Frustrating spins 1/2 on an 11-site fragment of the face-centred cubic lattice

All 11 sites have spin s = 1/2. H = Σ J Sᵢ·Sⱼ over 15 bonds:
J = 1 on 1–4, 2–3, 2–4, 4–5, 4–7, 6–8, 6–9, 7–9, 9–10, 9–11
J = x on 1–5, 2–6, 2–7, 6–7, 10–11
As x rises from 0, bound the first point x* at which the ground state's total spin changes.

Bounds are rounded outwards (lower ones down, upper ones up), and the intercepts and slopes of the states' lines are rounded up. Percentages come from the printed bounds.

Write H = A + xB. For x ≤ 0, Lieb–Mattis applies to the sublattices {1,2,5,6,7,10,11} and {3,4,8,9}, of spins 7×1/2 = 7/2 and 4×1/2 = 2, so S = 3/2. Let E be the lowest energy with S = 3/2, and F that of the other 5 sectors. Certified diagonalization (<0.1 s) gives, at x = 0:
S | multiplets | energy ≥ | slope ⟨B⟩ ≤
1/2 | 132 | −3.977 | 0.682
3/2 | 165 | −4.151 | 0.749
5/2 | 110 | −3.378 | 1.091
7/2 | 44 | −2.563 | 1.132
9/2 | 10 | −0.185 | 1.223
The one sector left out has energy ≥ 2.499.

Split B into solvable pieces, with S(…) summing spins:
  0.5 S(2,6,7)² ≥ 0.5×(1/2)×(3/2) = 0.375
  S₁·S₅ ≥ −(1/2)×(1/2 + 1) = −0.75; likewise S₁₀·S₁₁
Subtract the squares' s(s+1) terms, 1.5×0.75 = 1.125. So B ≥ 0.375 − 2×0.75 − 1.125 = −2.25. By Weyl, F ≥ −3.977 − 2.25x while E's state at x = 0 gives E ≤ −4.15 + 0.749x, so x* ≥ 0.173/2.999 ≥ 0.0576.

E and F are concave, so they lie above their chords and below their states' lines ⟨A⟩ + x⟨B⟩. The spin holds while one of E's lines is under F's chords, and has changed once one of F's lines is under E's chords. A coarse scan first finds the spin changed at x = 1, so start there.
x = 1: E ≥ −3.754 with line −3.834 + 0.082x, and F ≥ −4.277 (S = 1/2) with line −2.507 − 1.768x.
  −4.15 + 0.749x minus F's chord is −0.173 at 0 and 0.876 at 1, so x* ≥ 1×0.173/1.049 ≥ 0.16.
  −2.507 − 1.768x minus E's chord is 1.644 at 0 and −0.521 at 1, so x* ≤ 1×1.644/2.165 ≤ 0.76.
x = 0.5: E ≥ −3.864 with line −4.056 + 0.386x, and F ≥ −3.767 (S = 1/2) with line −3.499 − 0.535x.
  [0, 0.5] is safe: at worst, where two of E's lines meet at 0.094/0.363, −3.956 < −3.869.
  −4.056 + 0.386x minus F's chord is −0.096 at 0.5 and 0.607 at 1, so x* ≥ 0.5 + 0.5×0.096/0.703 ≥ 0.568.
  −3.499 − 0.535x minus E's chord is 0.0975 at 0.5 and −0.28 at 1, so x* ≤ 0.5 + 0.5×0.0975/0.3775 ≤ 0.630.
x = 0.65: E ≥ −3.815 with line −3.995 + 0.279x, and F ≥ −3.855 (S = 1/2) with line −3.441 − 0.635x.
  −3.995 + 0.279x minus F's chord is −0.0885 at 0.5 and 0.04135 at 0.65, so x* ≥ 0.5 + 0.15×0.0885/0.12985 ≥ 0.6022.
  −3.441 − 0.635x minus E's chord is 0.1055 at 0.5 and −0.03875 at 0.65, so x* ≤ 0.5 + 0.15×0.1055/0.14425 ≤ 0.6098.
x = 0.605: E ≥ −3.8276 with line −4.0145 + 0.3091x, and F ≥ −3.8269 (S = 1/2) with line −3.4601 − 0.6059x.
  [0.5, 0.605] is safe: at worst, at 0.605, −3.8274 < −3.8269.
  −4.0145 + 0.3091x minus F's chord is −0.0005945 at 0.605 and 0.041415 at 0.65, so x* ≥ 0.605 + 0.045×0.0005945/0.0420095 ≥ 0.6056.
  −3.4601 − 0.6059x minus E's chord is 0.0009305 at 0.605 and −0.038935 at 0.65, so x* ≤ 0.605 + 0.045×0.0009305/0.0398655 ≤ 0.6061.

So 0.6056 ≤ x* ≤ 0.6061. The width is 0.083% of the lower end, and Weyl's bound reached 9.5% of that end. To first order in x, S = 1/2 would cross at (−3.977 + 4.151)/(0.749 − 0.682) ≈ 2.60. Classical spins start to cant near 0.167. Further diagonalization finds a ground state with S = 1/2 at x = 0.608, 1, 1.5, 2, 3, 5 and 10.